An exciton in a square quantum well in a magnetic field

An electron and a hole with m_h/m_e = 1 lie between hard walls at z = 0 and 0.5. With p their relative momentum in the plane and r their distance, H = ½(p + A)² − 0.25∂²/∂z_e² − 0.25∂²/∂z_h² − 1/r, and A = (−y, x), in effective atomic units. In the continuum, enclose E, the lowest level with L_z = 0 that is even about the midplane, measured from 2π² + 1.

Bounds are rounded outwards (lower ones down, upper ones up), with the costs Δ rounded down, and θ and the lowest K up. Percentages come from the printed bounds, and the one after “at most” is rounded up.

With ρ the distance in the plane, 1/r ≤ 1/ρ, and dropping the diamagnetic term gives the two-dimensional level n = 1/2, E ≥ −2 − 1, the last term being B(L_z − 1)/2.

Subband n is sin(nπz/0.5). The next six pairs of electron and hole subbands of even parity, (2, 2), (1, 3), (3, 1), (3, 3), (2, 4) and (4, 2), cost 3, 4, 4, 8, 9 and 9 times 2π² more than the lowest, or at least Δ = 59.2, 78.9, 78.9, 157, 177 and 177. Hydrogen's ground state and the diamagnetic inequality give ⟨1/r⟩ ≤ √(2⟨K⟩) for the whole kinetic energy K. The ratio of that bound to K's excess over the threshold falls as K grows. So in the higher subbands it is greatest at their lowest K, about 80, where it's √160/59.2 ≤ θ = 0.22. So 0.78Δ is left after the attraction. Let V(ρ) be the elements of 1/r from the lowest subband, with V₁ the diagonal one. Keeping that subband alone, the planar well of depth V₁ bounds E from above. Completing a square with each higher subband's remaining cost gives the deeper well W = V₁ + ΣV²/(0.78Δ), which bounds it from below. The table shows three of the V. Its W sums five, unrounded, and charges the rest of the variance to the sixth Δ.
ρ | 1/ρ | V₁ | V to (2, 2) | V to (1, 3) | V to (3, 1) | variance of 1/r | W | 0.85/ρ + 0.23 + 0.5ρ²
0.02 | 50.0 | 16.0 | 6.4 | −3.3 | −3.3 | 160 | 18.0 | 42.7
0.03 | 33.3 | 13.7 | 4.9 | −2.6 | −2.6 | 78 | 14.7 | 28.6
0.05 | 20.0 | 10.8 | 3.2 | −1.7 | −1.7 | 27 | 11.2 | 17.2
0.08 | 12.5 | 8.34 | 2.0 | −1.1 | −1.1 | 8.2 | 8.48 | 10.9
0.1 | 10.0 | 7.26 | 1.5 | −0.80 | −0.80 | 4.3 | 7.33 | 8.74
0.2 | 5.00 | 4.37 | 0.46 | −0.26 | −0.26 | 0.37 | 4.38 | 4.50
0.3 | 3.33 | 3.10 | 0.19 | −0.11 | −0.11 | 0.063 | 3.10 | 3.11
0.5 | 2.00 | 1.94 | 0.053 | −0.031 | −0.031 | 0.0049 | 1.94 | 2.06
0.9 | 1.11 | 1.10 | 0.010 | −0.0061 | −0.0061 | 1.9e-4 | 1.10 | 1.58
1 | 1.00 | 0.992 | 0.0077 | −0.0045 | −0.0045 | 1.0e-4 | 0.992 | 1.58
The last column is proved to exceed W, so E ≥ −1 − 0.23 − 0.85²/(2·0.5²) ≥ −2.68. The mean squared separation along z is 0.25·(1/6 − 1/π²) ≈ 0.01634, so far out V₁ ≈ 1/ρ − 0.00817/ρ³.

Fine staircases put V₁'s level between −2.0551 and −2.0498, so E ≤ −2.0498. All the V² add up to the variance of 1/r in the lowest subband, so W's sum can stop after a few terms, with the remainder charged to the next Δ:
terms | next Δ | lower | gap/binding | seconds
0 | 59.2 | −2.0931 | 2.1% | 0.4
1 | 78.9 | −2.0860 | 1.8% | 0.4
2 | 78.9 | −2.0860 | 1.8% | 0.5
3 | 157 | −2.0779 | 1.4% | 0.4
5 | 177 | −2.0771 | 1.3% | 0.4
So one subband misses at most 1.4% of the binding energy, which is taken at the upper bound. The staircases' own error is 19% of the last gap.

The one-subband state has ⟨ρ⟩ ≈ 0.567 and ⟨V₁⟩ ≈ 2.55, and ⟨V²⟩/Δ is 0.46/59.2 ≈ 0.0078 for (2, 2), 0.13/78.9 ≈ 0.0016 for (1, 3), 0.13/78.9 ≈ 0.0016 for (3, 1), 0.19/157 ≈ 0.0012 for (3, 3) and 0.047/177 ≈ 2.7e-4 for (2, 4) (uncertified).

Scaling the width, with each E measured from its own subband:
width | θ | lower | upper | gap/binding
0.15 | 0.064 | −2.47993 | −2.47469 | 0.21%
0.3 | 0.13 | −2.2680 | −2.2552 | 0.57%
0.4 | 0.18 | −2.1632 | −2.1438 | 0.90%
0.5 | 0.22 | −2.0771 | −2.0498 | 1.3%
0.6 | 0.26 | −2.0054 | −1.9687 | 1.9%